Heat-bath dynamics of the paths of a 4-state Markov chain

A doubly infinite sequence of the letters a, b, c, d is a stationary Markov chain, whose transition matrix is [[3,2,1,0], [2,0,2,2], [0,4,2,0], [1,1,2,2]]/6. At rate 1 each site is redrawn given all the others. Bound the generator's gap Δ in equilibrium.

All bounds are rounded outwards (lower ones down, upper ones up). The percentage width comes from the printed bounds, as does the percentage after “at least”, which is rounded down.

Minus the generator is H = Σhᵢ, with projectors hᵢ = 1 − (conditional average over site i). In each context, with a dot for that site, the odds of a:b:c:d are
9:4:0:0 in a·a
3:0:2:0 in a·b
3:4:2:0 in a·c
3:0:0:1 in b·a
2:0:4:1 in b·b
1:0:2:2 in b·c
0:2:1:0 in c·c
3:2:0:2 in d·a
1:0:4:1 in d·b
1:2:4:4 in d·c
0:1:0:2 in d·d
Elsewhere its value is forced.
The moves connect all fillings of 4 or more sites, so only constants are invariant.

Path coupling gives Δ ≥ κ if a one-site difference between two copies always heals faster, by κ, than it spreads. The same update rule extends to forbidden configurations, so the copies may pass through those. The difference heals at rate 1, and spreads at the total variation by which it shifts a neighbour's law. When the site beyond is a, b, c, d, that is:
difference | left | right | worst total
a/b | 2/5, 4/7, 1, 2/3 | 4/13, 11/35, 26/45, 1 | 2
a/c | 14/39, 11/20, 1/3, 34/77 | 9/13, 3/5, 1/3, 0 | 323/260
a/d | 9/13, 3/4, 0, 3/7 | 2/7, 13/30, 50/99, 2/3 | 17/12
b/c | 4/9, 9/35, 2/3, 25/66 | 1, 3/7, 2/3, 1 | 5/3
b/d | 1, 6/7, 1, 5/6 | 9/28, 5/42, 2/11, 1/3 | 4/3
c/d | 5/9, 3/5, 1/3, 5/11 | 5/7, 1/3, 16/33, 2/3 | 46/35
So κ = 1 − 2 = −1, which fails.

H² is H plus anticommutators, and only nearby ones can be negative. They obey {hᵢ,hⱼ} ≥ −c(hᵢ + hⱼ), with c the largest canonical correlation below 1 between the two sites, given the rest. The leading cases, one for each nonzero value:
context | joint weights | c²
a··a | [[27,12,0,0], [12,0,0,4], [0,8,0,0], [0,0,0,0]] | 3380x² − 1841x + 162 = 0, x = 0.434
a··c | [[9,12,6,0], [4,0,8,8], [0,8,4,0], [0,0,0,0]] | (65x − 6)(135x − 62) = 0, x = 62/135
b··a | [[9,4,0,0], [0,0,0,0], [0,8,0,0], [3,2,0,2]] | 637x² − 390x + 54 = 0, x = 0.401
b··b | [[3,0,2,0], [0,0,0,0], [0,0,4,0], [1,0,4,1]] | 200x² − 81x + 6 = 0, x = 0.307
b··c | [[3,4,2,0], [0,0,0,0], [0,8,4,0], [1,2,4,4]] | 385x² − 190x + 21 = 0, x = 0.326
b··d | [[0,2,0,0], [0,0,0,0], [0,4,0,0], [0,1,0,2]] | 4/7
c··c | [[0,0,0,0], [1,0,2,2], [0,2,1,0], [0,0,0,0]] | 29/45
d··a | [[9,4,0,0], [6,0,0,2], [0,16,0,0], [6,4,0,4]] | 7644x² − 5143x + 491 = 0, x = 0.558
d··c | [[3,4,2,0], [2,0,4,4], [0,16,8,0], [2,4,8,8]] | 343035x³ − 170463x² + 15302x − 24 = 0, x = 0.380
d··d | [[0,1,0,0], [0,0,0,1], [0,4,0,0], [0,1,0,2]] | 2/3
So c ≤ 0.817: H² ≥ (1 − 2c)H has coefficient −0.634 and fails.

The transfer matrix on a, b, c, d is [[3,2,1,0], [2,0,2,2], [0,4,2,0], [1,1,2,2]]/6. From (x − 1)(108x³ − 18x² − 12x + 1) = 0 its top eigenvalue is 1, with left vector (20, 24, 23, 12) and right (1, 1, 1, 1). So P(aa) = 10/79, P(ab) = 20/237, P(ac) = 10/237, P(ba) = 8/79, P(bc) = 8/79, P(bd) = 8/79, P(cb) = 46/237, P(cc) = 23/237, P(da) = 2/79, P(db) = 2/79, P(dc) = 4/79, P(dd) = 4/79.

Upper bounds. A test function Σₓe^(ikx)uₓ gives Δ ≤ f/S, its Dirichlet form over its variance, per site. Below, [w] is 1 where the string w occurs and 0 elsewhere. For u = [b] at k = π, f sums probability × rate × |change|² over one direction of each move that contributes: a(b→a)a 20/711 × 9/13 × 1; a(b→a)c 20/711 × 1/3 × 1; a(c→b)c 10/711 × 4/9 × 1; c(c→b)c 23/711 × 2/3 × 1; d(b→a)a 2/237 × 3/7 × 1; d(b→a)c 2/237 × 1/11 × 1; d(c→b)c 4/237 × 2/11 × 1; d(d→b)a 2/237 × 2/7 × 1; d(d→b)c 4/237 × 2/11 × 1; d(d→b)d 4/237 × 1/3 × 1. S is the Fourier sum of the covariances at all distances, and both come from unrounded values. The best few distinct bounds from each length of string, with k the best multiple of π/2 or π/3 for each u:
u | mean | covariance at distance 0, 1, … | k | S | f | Δ ≤
[a] | 20/79 | 1180/6241, 390/6241, 0.0273 | 0 | 0.4014 | 0.1188 | 0.296
[b] | 24/79 | 1320/6241, −576/6241, 484/18723 | π | 4200/8927 | 0.0752 | 0.160
[b] − [c] | 1/79 | 3712/6241, −0.198, 0.0659 | π | 1.174 | 0.2576 | 0.220
[b] − [d] | 12/79 | 2700/6241, −618/6241, 674/18723 | π | 6516/8927 | 0.174 | 0.239
[bd] | 8/79 | 568/6241, −64/6241, −260/56169 | 2π/3 | 0.108 | 0.0530 | 0.491
[cb] | 46/237 | 0.156, −0.0377, 0.00546 | π | 0.2479 | 0.07863 | 0.318
Optimizing u on 2, 3, 4, 5 sites (8, 22, 61, 170 parameters, 0.2 s) gives Δ ≤ 0.112, 0.0841, 0.0812, 0.0808 at k = π.

Lower bounds. Let εₘ be the least nonzero level of m consecutive terms with the worst fixed boundary. Terms more than 1 apart commute, so their products are ≥ 0, and ‖h‖ ≤ 1. Squaring the block and adding its translates, as Knabe did, then gives Δ ≥ (mεₘ − 1)/(m − 1), which no length below makes positive. A semidefinite program also finds a γ for which H² − γH splits into positive m-term pieces and positive distant products, so Δ ≥ γ.
m | largest matrix | εₘ ≥ | that boundary | unknowns in the program | γ | seconds
2 | 12 | 0.1835 | d…d | 26 | fails (≈ −0.49) | 0.05
3 | 34 | 0.0401 | b…d | 283 | fails (≈ −0.020) | 0.2
4 | 95 | 0.0135 | a…d | 2451 | 0.0400 | 5
5 | 265 | 0.0180 | a…d | – | not run | 0.2

So 0.0400 ≤ Δ ≤ 0.0808, a width of 50% of the upper bound. The level ε₅ ≤ 0.0181, with <1, 6, 28, 45, 21% of its energy on successive terms, lies at least 54% below Δ: the ends put it inside the bulk gap.